Densest packings on the fcc lattice that avoid given separations

The infinite fcc lattice consists of the integer points (x, y, z) with x + y + z even, with metric R² = x² + y² + z². Each site has an occupation n = 0 or 1. Pairs fall into symmetry classes, and no two particles may form a pair of an excluded class.

class | R² | example | pairs per site
2 | 4 | (0,0,0) to (2,0,0) | 3
3 | 6 | (0,0,0) to (2,1,1) | 12
5 | 10 | (0,0,0) to (3,1,0) | 12
6 | 12 | (0,0,0) to (2,2,2) | 4

Bound the greatest density θ of this hard-core gas, over all configurations, when the excluded classes are {2}, {2, 3} or {2, 3, 5, 6}.

An inequality that holds in every state of a small cluster can be averaged over all the cluster's symmetry images. That makes it a linear constraint on θ = ⟨n⟩ in any configuration, periodic or not. Below, a, b, c, … are the values on a cluster's sites, in order, and brackets give the classes of their pairs.

Excluding {2}.
On the pair a (0,0,0), b (2,0,0) [excluded], ⟨(1−a)(1−b)⟩ = 1 − 2θ ≥ 0. Hence θ ≤ 1/2.
With particles only where x + y − z ≡ 0 mod 4 (2-site cell, L1₁ order), θ = 1/2 is attained.

Excluding {2, 3}.
On the triangle a (0,0,0), b (2,0,0), c (1,2,1) [all pairs excluded], only one particle fits, so 1 − 3θ ≥ 0. Hence θ ≤ 1/3.
On a cluster of 22 sites, optimized weights (not listed), checked on all 665 allowed states, give 14 − 81θ ≥ 0. Hence θ ≤ 14/81.
With particles only where 3x + 3y − z ≡ 0 mod 12 (6-site cell, space group C2/m), θ = 1/6, which is 1/162 short.

Excluding {2, 3, 5, 6}.
On a (1,0,−1), b (0,−2,0), c (2,−2,0), d (−1,−1,0), e (1,−1,0), f (3,−1,0), g (0,0,0), k (2,0,0), l (−1,1,0), m (1,1,0), o (3,1,0), p (0,2,0), r (2,2,0), s (1,−2,1), t (0,−1,1), u (2,−1,1), v (−1,0,1), w (1,0,1), β (3,0,1), γ (0,1,1), ζ (2,1,1), η (1,2,1), κ (1,−1,2), ξ (0,0,2), π (2,0,2), ρ (1,1,2), add these lines, whose means follow the arrows:
  −3(e + g + k + m) − 4(b + c + d + f + l + o + p + r + κ + ξ + π + ρ) − 8(t + u + γ + ζ) − 16a → −108θ
  4(es + gv + kβ + mη) + 3(ae + ag + ak + am) − (be + ce + dg + ew + fk + gl + gw + ko + kw + mp + mr + mw) − 4(sκ + vξ + βπ + ηρ) → 0, in a further class 1, with R² = 2
  4(bζ + cγ + dζ + fγ + lu + ot + pu + rt) − 4(bβ + cv + dη + fη + ls + os + pβ + rv) → 0, in a further class 7, with R² = 14
Over 725 allowed states the least sum is −16, so 4 − 27θ ≥ 0. Hence θ ≤ 4/27.
With particles only at (0,0,0), (2,2,0), (2,0,2), (0,2,2), with periods (3,3,0), (3,0,3), (0,3,3) (27-site cell, space group F-43m), θ = 4/27 is attained.

excluded classes | sites in the largest cluster that the bound uses | upper bound | packing's density | gap relative to that density
{2} | 2 | 1/2 | 1/2 | 0
{2, 3} | 22 | 14/81 | 1/6 | 3.7%
{2, 3, 5, 6} | 26 | 4/27 | 4/27 | 0